Temple's bound for H₈⁷⁺ as a piece of the diamond lattice

Nuclei 1–8, each of charge 1, are fixed at (0,2,2), (1,1,3), (2,0,2), (3,1,1), (3,5,1), (4,2,2), (4,4,0) and (5,3,1), in units of 1.5/√3. An electron in ℝ³, at distances r₁, …, r₈ from them, has H = −½Δ − 1/r₁ − … − 1/r₈ in atomic units. We enclose its ground energy E from a trial function's mean ⟨H⟩ and variance σ².

Bounds are rounded outwards (lower ones down, upper ones up), and gaps come from the printed numbers. Each basis's ⟨H⟩ and Eckart's numerator are rounded up, and ρ and Eckart's denominator down.

The point group C₂ makes the sites within {1,5}, {2,7}, {3,8} and {4,6} equivalent. The distances, which the sums use unrounded, are
site | to 1 | to 2 | to 3 | to 4 | to 5 | to 6 | to 7 | to 8 | others' charge/distance, summed | ⟨H⟩ in its 1s orbital
1 | 0 | 1.5 | 2.45 | 2.87 | 3.77 | 3.46 | 4.24 | 4.5 | 2.43 | −2.83
2 | 1.5 | 0 | 1.5 | 2.45 | 4.24 | 2.87 | 4.5 | 4.24 | 2.78 | −3.10
3 | 2.45 | 1.5 | 0 | 1.5 | 4.5 | 2.45 | 4.24 | 3.77 | 2.87 | −3.18
4 | 2.87 | 2.45 | 1.5 | 0 | 3.46 | 1.5 | 2.87 | 2.45 | 3.13 | −3.44

The ground state has no node, so the group leaves it unchanged, and all trial functions below are invariant too. If ρ is at most the next level of that symmetry, then ⟨(H−E)(H−ρ)⟩ ≥ 0, so E ≥ ⟨H⟩ − σ²/(ρ − ⟨H⟩) once ⟨H⟩ < ρ. Birman–Schwinger with N Sturmian shells on each of the 8 sites and a bounded tail certifies these floors under the first three such levels:
N | lowest | second | third | time
2 | −5.79 | −5.68 | −5.55 | 30 ms
4 | −4.06 | −3.60 | −3.25 | 50 ms
6 | −3.88 | −3.25 | −2.88 | 0.2 s
8 | −3.86 | −3.20 | −2.82 | 1.0 s
9 | −3.854 | −3.184 | −2.804 | 2.2 s
So take ρ = −3.19.

As a first trial function u, add up
e^(−1.5rᵢ²) for i = 1,5;
e^(−0.2rᵢ²) + 3e^(−1.5rᵢ²) for i = 2,7;
−e^(−0.2rᵢ²) + 6e^(−1.5rᵢ²) for i = 3,8;
2e^(−0.2rᵢ²) + 10e^(−1.5rᵢ²) for i = 4,6.
With T = −½Δ and V = T − H, normalized u has ⟨T⟩ = 0.781, ⟨V⟩ = 4.478, ‖Tu‖² = 2.08, 2⟨Tu,Vu⟩ = 9.26 and ⟨V²⟩ = 21.87. So ⟨H⟩ is in [−3.698, −3.697] and σ² = ‖Hu‖² − ⟨H⟩² ≈ 2.08 − 9.26 + 21.87 − 13.67, from unrounded integrals, is at most 1.03, which gives E ≥ −3.698 − 1.03/0.507 ≥ −5.73.

Now give each site Gaussians with exponents 0.04×2.5ʲ, j = 0–31 for s, 1–10 for p, 1–6 for d and 2–4 for f, and keep their combinations of that symmetry; the interval integrals take 24 s. Temple uses the Ritz vector, and Lehmann's bound is Temple's maximized over the basis, which grows in j or in angular momentum, whichever gives the smaller σ². The split is the percentage of σ² within 0.1 of a site, from 0.1 to 1, and beyond 1 (uncertified).
basis | size | ⟨H⟩ | σ² ≤ | split | Temple | Lehmann | its gap/(−E)
s, j≤3 | 16 | −3.738 | 0.751 | 35/50/15 | −5.11 | −5.02 | 33%
s, j≤6 | 28 | −3.786 | 0.434 | 63/24/13 | −4.52 | −4.46 | 18%
s, j≤10 | 44 | −3.787 | 0.186 | 31/37/32 | −4.10 | −4.08 | 7.6%
sp, j≤10 | 164 | −3.8442 | 0.0615 | 88/5/7 | −3.939 | −3.934 | 2.3%
sp, j≤15 | 184 | −3.8442 | 0.0131 | 43/25/32 | −3.865 | −3.863 | 0.49%
spd, j≤15 | 304 | −3.84570 | 0.00586 | 95/2/3 | −3.8547 | −3.8544 | 0.23%
spd, j≤20 | 324 | −3.84570 | 0.000844 | 68/15/17 | −3.8470 | −3.8470 | 0.034%
spd, j≤25 | 344 | −3.845704 | 0.000337 | 19/38/43 | −3.84622 | −3.84617 | 0.012%
spdf, j≤25 | 428 | −3.845729 | 9.83×10⁻⁵ | 61/24/15 | −3.84588 | −3.84588 | 0.0039%
spdf, j≤31 | 452 | −3.8457297 | 4.41×10⁻⁵ | 13/54/33 | −3.845797 | −3.845792 | 0.0016%
In the last row Temple's bound is 4.41×10⁻⁵/0.656 ≈ 6.7×10⁻⁵ under ⟨H⟩, and beats the Sturmian floor −3.854.

Raising the top exponent from 37253 to 3.6×10⁶ divides σ² by 6.9 and lifts Temple's bound by 0.0077, while the unrounded ⟨H⟩ moves by 6×10⁻⁹. A missing cusp costs variance in proportion to (charge × ψ)² at the site. The best ψ has |ψ| = 0.073 at {1,5}, |ψ| = 0.16 at {2,7}, |ψ| = 0.25 at {3,8} and |ψ| = 0.45 at {4,6}, which, counting every site, predicts shares of 2%, 9%, 21% and 68%; within 0.1 of the sites, the row spd, j≤15 has 2%, 8%, 22% and 68%.

Leaving out some of the 452 functions moves the two unrounded bounds as follows:
left out | ⟨H⟩ rises by | Lehmann falls by
j>10 | 5.3×10⁻⁶ | 0.077
exponents up to 0.1 | 9.8×10⁻⁸ | 8.7×10⁻⁷
p | 0.00096 | 0.015
d | 0.00038 | 0.0036
f | 2.5×10⁻⁵ | 0.00030
those on {1,5} | 0.00068 | 0.0014
those on {2,7} | 0.0029 | 0.0043
those on {3,8} | 0.0072 | 0.062
those on {4,6} | 0.030 | 0.046

The second level's floor from N = 2, −5.68, is under E itself and can't serve as ρ. With ρ = −3.6 from N = 4, Temple's last gap would be 0.00018 in place of 6.7×10⁻⁵. Ignoring symmetry, ρ couldn't exceed the first excited level, about −3.488 (uncertified), which would widen the gap at least 1.8-fold. Lehmann's method with two levels under ρ = −2.81 gives E ≥ −3.845769. Its floor for the second level of this symmetry, with the second Ritz value, puts that level in [−3.16842, −3.16828], which is [0.67730, 0.67749] above E. By Eckart's inequality, at most (⟨H⟩ − E)/(ρ − E) ≤ 4.0×10⁻⁵/0.655 ≤ 6.2×10⁻⁵ of the last Ritz vector's squared norm lies outside the true state. Altogether −3.845769 ≤ E ≤ −3.8457297.